Forces and potentials from energy bounds for ¹A₁′ and ³E′ in two electrons on three charges 2/3 (equilateral triangle, R = 4 bohr)

Two electrons move in the continuum around fixed point charges: X(1), X(2) and X(3) form an equilateral triangle of side R, where R = 4. In atomic units Ĥ = h₁ + h₂ + 1/r₁₂, with h = −∇²/2 − (2/3)/r_X(1) − (2/3)/r_X(2) − (2/3)/r_X(3). Energies omit the Coulomb energy among the centres, 3·(4/9)/4 ≈ 0.333. The point group is D3h, with X(1) at (2.31, 0, 0), X(2) at (−1.15, 2.00, 0) and X(3) at (−1.15, −2.00, 0). In each of the sectors ¹A₁′ (totally symmetric) and ³E′ (transforming like x), the levels are E₀ ≤ E₁ ≤ …, with each multiplet counted once. What does an enclosure of E₀ prove about the exact state?

Bounds are rounded outwards (lower ones and ρ down, upper ones up), and the factor 2λ + 2c − s is rounded up. Relative widths come from the printed numbers.

Certified lower bounds on the levels of h include −0.6358 (1a₁′), −0.4699 (1e′), −0.2630 (2a₁′), −0.2407 (2e′) and −0.1978 (3e′). Their sums bound the levels of Ĥ, as the repulsion is positive. Bazley's projection, 1/r₁₂ ≥ (Q r₁₂ Q)⁻¹ with Q spanned by the pairs of 37 orbitals, restores part of it:

sector | some low configurations without repulsion | Bazley's E₀ ≥ | Bazley's E₁ ≥
¹A₁′ | (1a₁′)² −1.2716, (1e′)² −0.9398, 1a₁′ 2a₁′ −0.8988 | −0.9672 | −0.7328
³E′ | 1a₁′ 1e′ −1.1057, 1a₁′ 2e′ −0.8765, 1a₁′ 3e′ −0.8336 | −0.8773 | −0.7328

A normalized ψ of K correlated Gaussians has λ = ⟨Ĥ⟩ and r = (Ĥ − λ)ψ. Even with half its kinetic energy, h is certified to stay above −0.86. So with T the electrons' kinetic energy and any s > 0, Ĥ + c ≥ (T + s)/2 for c = 1.72 + s/2. Given ρ ≤ E₁ and μ ≥ ⟨r|(Ĥ + c)⁻¹|r⟩, the weighted Temple inequality bounds λ − E₀ by ε = μ(ρ + c)/(ρ − λ). Where Bazley's bound on E₀ is closer, ε is the distance to that. The part χ of ψ orthogonal to the exact state lies above ρ and has ⟨χ|Ĥ − E₀|χ⟩ ≤ ε, so ‖χ‖² ≤ b = ε/(ρ − λ) and ⟨χ|T|χ⟩ ≤ τ = 2ε + (2λ + 2c − s)b. By hydrogen's inequality ⟨χ|1/r|χ⟩ ≤ ‖χ‖‖∇χ‖, its 1/r₁₂ is at most √(bτ), and its Σ1/r over both electrons twice that. For an operator A ≥ 0, √⟨A⟩ obeys the triangle inequality, so the exact mean lies between the two values (√⟨ψ|A|ψ⟩ ± √⟨χ|A|χ⟩)², once the larger is divided by 1 − b. Each step is rounded outwards, with μ covering the rounding of λ, and each ± has one more unit in its last digit for the rounding of the root before it. Each Σ1/r is averaged over equivalent centres.

¹A₁′ has ρ = −0.733, s = 0.5 and c = 1.97. Some smaller bases give:

K | λ | μ | ε | b | τ | √(T in ψ) ± √τ | exact T
16 | −0.96269 | 0.000275 | 0.00149 | 0.00649 | 0.0129 | 0.630 ± 0.115 | [0.26, 0.56]
32 | −0.962794 | 2.95×10⁻⁵ | 0.000159 | 0.000692 | 0.00137 | 0.6305 ± 0.0372 | [0.352, 0.447]
64 | −0.9628041 | 2.15×10⁻⁶ | 0.0000116 | 5.05×10⁻⁵ | 0.000100 | 0.6305 ± 0.0101 | [0.384, 0.411]

At K = 128 (53 s), λ = −0.96280479 and μ = 2.59×10⁻⁷. Rounding up, ε = 0.00000140, b = 0.00000140/0.22980479 = 6.10×10⁻⁶, τ = 2·0.00000140 + 1.52·6.10×10⁻⁶ = 1.21×10⁻⁵ and √(bτ) = 8.60×10⁻⁶.

A | mean in ψ | its root ± √(bound in χ) | exact mean | relative width
T | 0.397493 | 0.63047 ± 0.00349 | [0.3931, 0.4020] | 2.2%
1/r₁₂ | 0.259710 | 0.50962 ± 0.00295 | [0.2567, 0.2628] | 2.3%
Σ1/r_X(1) | 0.810004 | 0.90000 ± 0.00416 | [0.802, 0.818] | 2.0%

³E′ has ρ = −0.733, s = 0.5 and c = 1.97. Some smaller bases give:

K | λ | μ | ε | b | τ | √(T in ψ) ± √τ | exact T
16 | −0.87486 | 0.000761 | 0.00244 | 0.0173 | 0.0343 | 0.710 ± 0.187 | [0.27, 0.82]
32 | −0.875161 | 9.64×10⁻⁵ | 0.000839 | 0.00591 | 0.0117 | 0.710 ± 0.110 | [0.36, 0.68]
64 | −0.8751983 | 9.45×10⁻⁶ | 0.0000823 | 0.000579 | 0.00115 | 0.7104 ± 0.0341 | [0.457, 0.555]

At K = 128 (53 s), λ = −0.8752015 and μ = 1.62×10⁻⁶. Rounding up, ε = 0.0000141, b = 0.0000141/0.1422015 = 9.92×10⁻⁵, τ = 2·0.0000141 + 1.69·9.92×10⁻⁵ = 0.000196 and √(bτ) = 0.000140.

A | mean in ψ | its root ± √(bound in χ) | exact mean | relative width
T | 0.50469 | 0.7104 ± 0.0141 | [0.484, 0.525] | 8.1%
1/r₁₂ | 0.21422 | 0.4628 ± 0.0120 | [0.203, 0.226] | 11%
Σ1/r_X(1) | 0.79706 | 0.8928 ± 0.0169 | [0.767, 0.828] | 7.7%

The total energy E is E₀ ∈ [λ − ε, λ] plus the centres' own [0.3333, 0.3334]. The virial theorem gives the force on a uniform stretch, −R dE/dR = E + ⟨T⟩:

state | E | E + ⟨T⟩ | dE/dR | the frame tends to
¹A₁′ | [−0.6296, −0.6294] | [−0.2365, −0.2274] | [0.0568, 0.0592] | shrink
³E′ | [−0.5420, −0.5418] | [−0.0580, −0.0168] | [0.004, 0.015] | shrink

The exact means are ordered (with overlapping ones in braces) as follows.
T: ¹A₁′ < ³E′
1/r₁₂: ³E′ < ¹A₁′
Σ1/r_X(1): {³E′, ¹A₁′}